Whole electrons as constraints: the acetaldehyde enolate ion (H₂CCHO⁻) as the C2–O bond stretches, (8e, 8o)

The model geometry is planar Cs, with these bond lengths in Å: C1–C2 1.39; C2–O 1.25; C1–H1 1.09; C1–H2 1.09; C2–H3 1.14. Angles: O–C2–C1 131°, H1–C1–C2 121°, H2–C1–C2 121°, H3–C2–C1 111°. Dihedral: H1–C1–C2–O 0°. From there C2–O is set to r = 1.25, 2.1, 2.5 and 3.1 Å, the pieces moving rigidly. At each point H is the Coulomb Hamiltonian of 8 electrons in the 8 active orbitals of a ¹A′ CASSCF/cc-pVDZ solution, with 8 inner orbitals (7 a′, 1 a″) kept full. This finite model is defined by its integrals in double precision, and its lower bounds say nothing about the continuum.

The active orbitals are rotated to diagonalize their Löwdin population on one side of the bond, A (C1, C2, H1, H2 and H3), assigned to A if that exceeds ½, and made natural within each side. At 3.1 Å, A has orbitals 1, 2, 3, 4, 5, 6 and 7 of these (Cs labels):
1 (a′): σ(C1–C2, C1–H1); C1 2s 29%, H1 1s 25%, C1 2p 22%
2 (a′): σ(C1–C2, C1–H1); C1 2p 51%, H1 1s 20%
3 (a″): π(C1–C2); C1 2p 54%, C2 2p 45%
4 (a′): on C2; C2 2p 70%, C2 2s 24%
5 (a″): π*(C1–C2); C2 2p 54%, C1 2p 46%
6 (a′): σ*(C1–C2, C1–H1); C1 2s 35%, H1 1s 20%, C2 2p 19%
7 (a′): σ*(C1–C2, C1–H1); C1 2p 42%, H1 1s 33%
8 (a′): O 2p

E(r) is H's lowest singlet eigenvalue, in millihartree (mEh) from −152.383 hartree, and the stretching energy is E(3.1 Å) − E(1.25 Å). Do the density-matrix lower bounds share out fractions of an electron, and what does it buy to forbid that?

Energy bounds are rounded outwards (lower ones down, upper ones up). The gaps and percentages that follow come from the printed numbers.

⟨H⟩ is linear in the one- and two-electron density matrices (the moments), so its minimum under conditions that every state obeys is a lower bound, here certified in interval arithmetic. The minimizing moments are called the optimum. With annihilators a, occupations n = a†a and their total N, ⟨B†B⟩ ≥ 0 for any linear combination B of monomials aa (D), a†a† (Q) or a†a (G). For aaa (T1) or a†aa (T2), the three-electron terms cancel in ⟨B†B + BB†⟩ ≥ 0. The moments are spin-invariant, and obey the sum rules ⟨X(N − 8)⟩ = ⟨XS_z⟩ = 0 for X = 1 or a†a.

A count K, meaning a sum of occupations with integer coefficients, has integer eigenvalues, so ⟨(K − j)(K − j − 1)⟩ ≥ 0 for every whole j. This cut is linear in the moments. It says that if ⟨K⟩ has the fractional part f, then K's variance is at least f(1 − f), where G only asks for 0.

Full CI gives a numerically exact trial state Ψ, and a stretching energy of 200.708 mEh. Each lower bound below is followed by its gap to the trial energy, as a share of that. N_A counts the active electrons on A, and is listed by its mean and variance (rounded and uncertified).
r | E ≤ | N_A in Ψ | E ≥ by DQG | its N_A | E ≥ by DQG+T1+T2 | its N_A
1.25 Å | 0.437 | 6.862, 0.415 | −6.08 (3.2%) | 6.862, 0.414 | 0.238 (0.099%) | 6.862, 0.415
2.1 Å | 132.713 | 7.125, 0.221 | 119.63 (6.5%) | 7.126, 0.217 | 132.178 (0.27%) | 7.125, 0.221
2.5 Å | 172.357 | 7.144, 0.154 | 158.49 (6.9%) | 7.146, 0.153 | 171.731 (0.31%) | 7.144, 0.154
3.1 Å | 201.145 | 7.053, 0.054 | 187.18 (7.0%) | 7.056, 0.056 | 200.484 (0.33%) | 7.053, 0.054
At 3.1 Å neither optimum clearly breaks the cut for N_A, but other counts can still be too sharp.

At 3.1 Å, Ψ has the leading weights |22210001⟩ 0.869, |22220000⟩ 0.051, |22012001⟩ 0.033, |22111001⟩ 0.015 (digits are occupations), and the mean occupations 1.98, 1.98, 1.90, 1.05, 0.10, 0.02, 0.02, 0.95. The DQG optimum has 1.98, 1.97, 1.88, 1.06, 0.12, 0.03, 0.02, 0.94. A search over coefficients 0 and ±1 now adds, at first one at a time, cuts that are violated by over 0.001 (n with no arrow counts both spins). Each line describes the optimum under the cuts above it, only the first few are shown, and a sum marked ≈ was taken before rounding. From DQG, each line's cut is the best of up to six tried.

From DQG, where E ≥ 187.18:
K = n₄↑ + n₅↑ − n₈↓ has the mean 0.118 and the variance 0.094, below 0.118×0.882 = 0.104 (in Ψ, 0.103 and 0.101). Imposing ⟨K(K − 1)⟩ ≥ 0 gives E ≥ 187.32, with 1.0% of the gap closed.
K = n₄↑ + n₈↑ − n₃↓ has the mean 0.0635 and the variance 0.0528, below 0.0635×0.9365 = 0.0595 (in Ψ, 0.0505 and 0.0501). Imposing ⟨K(K − 1)⟩ ≥ 0 gives E ≥ 187.41, with 1.6% of the gap closed so far.
K = n₄↑ + n₅↑ + n₈↑ has the mean 1.0615 and the variance 0.0555, below 0.0615×0.9385 = 0.0577 (in Ψ, 1.0506 and 0.0493). Imposing ⟨(K − 1)(K − 2)⟩ ≥ 0 gives E ≥ 187.45, with 1.9% of the gap closed so far.
K = n₃ + n₄↑ + n₅↑ + n₈↑ has the mean 2.9401 and the variance 0.0523, below 0.9401×0.0599 = 0.0563 (in Ψ, 2.9501 and 0.0500). Imposing ⟨(K − 2)(K − 3)⟩ ≥ 0 gives E ≥ 187.51, with 2.4% of the gap closed so far.

At 2.1 Å, the orbitals are 1 [σ(C1–C2, C1–H1), a′], 2 [σ(C1–C2, C1–H1), a′], 3 [π(C1–C2), a″], 4 [on C2, a′], 5 [π*(C1–C2), a″], 6 [σ*(C1–C2, C1–H1), a′], 7 [σ*(C1–C2, C1–H1), a′] and 8 [O 2p, a′], with the first 7 on A. Ψ has the leading weights |22210001⟩ 0.713, |22220000⟩ 0.171, |22200002⟩ 0.052, |22012001⟩ 0.023, and the mean occupations 1.98, 1.98, 1.92, 1.13, 0.08, 0.02, 0.02, 0.87. The DQG optimum has 1.98, 1.97, 1.90, 1.13, 0.10, 0.02, 0.02, 0.87.

From DQG, where E ≥ 119.63:
K = n₄↑ + n₅↑ + n₈↑ has the mean 1.0505 and the variance 0.0435, below 0.0505×0.9495 = 0.0479 (in Ψ, 1.0409 and 0.0402). Imposing ⟨(K − 1)(K − 2)⟩ ≥ 0 gives E ≥ 119.83, with 1.5% of the gap closed.
K = n₃↑ + n₄↑ + n₈↑ has the mean 1.9498 and the variance 0.0452, below 0.9498×0.0502 = 0.0477 (in Ψ, 1.9590 and 0.0408). Imposing ⟨(K − 1)(K − 2)⟩ ≥ 0 gives E ≥ 119.94, with 2.4% of the gap closed so far.

The lower bounds after up to 13 such cuts each (at most 12 a round), with the share of each gap that the cut for N_A alone closes, and that all of them close (– if the search found none violated by over 0.001 at the start, or there was no gap):
r | DQG and cuts | N_A alone | all cuts | DQG+T1+T2 and cuts | N_A alone | all cuts
1.25 Å | −5.99 (3.2%) | – | 1.4% | 0.238 (0.099%) | – | –
2.1 Å | 119.94 (6.4%) | – | 2.4% | 132.178 (0.27%) | – | –
2.5 Å | 158.78 (6.8%) | – | 2.1% | 171.731 (0.31%) | – | –
3.1 Å | 187.53 (6.8%) | – | 2.5% | 200.484 (0.33%) | – | –

At 3.1 Å, DQG with cuts (8.5 s, the whole search included) is still looser than DQG+T1+T2 without (4.3 s). In this orbital space the stretching energy is at least 187.18 − 0.437 = 186.743 mEh by DQG, and at least 200.484 − 0.437 = 200.047 by DQG+T1+T2.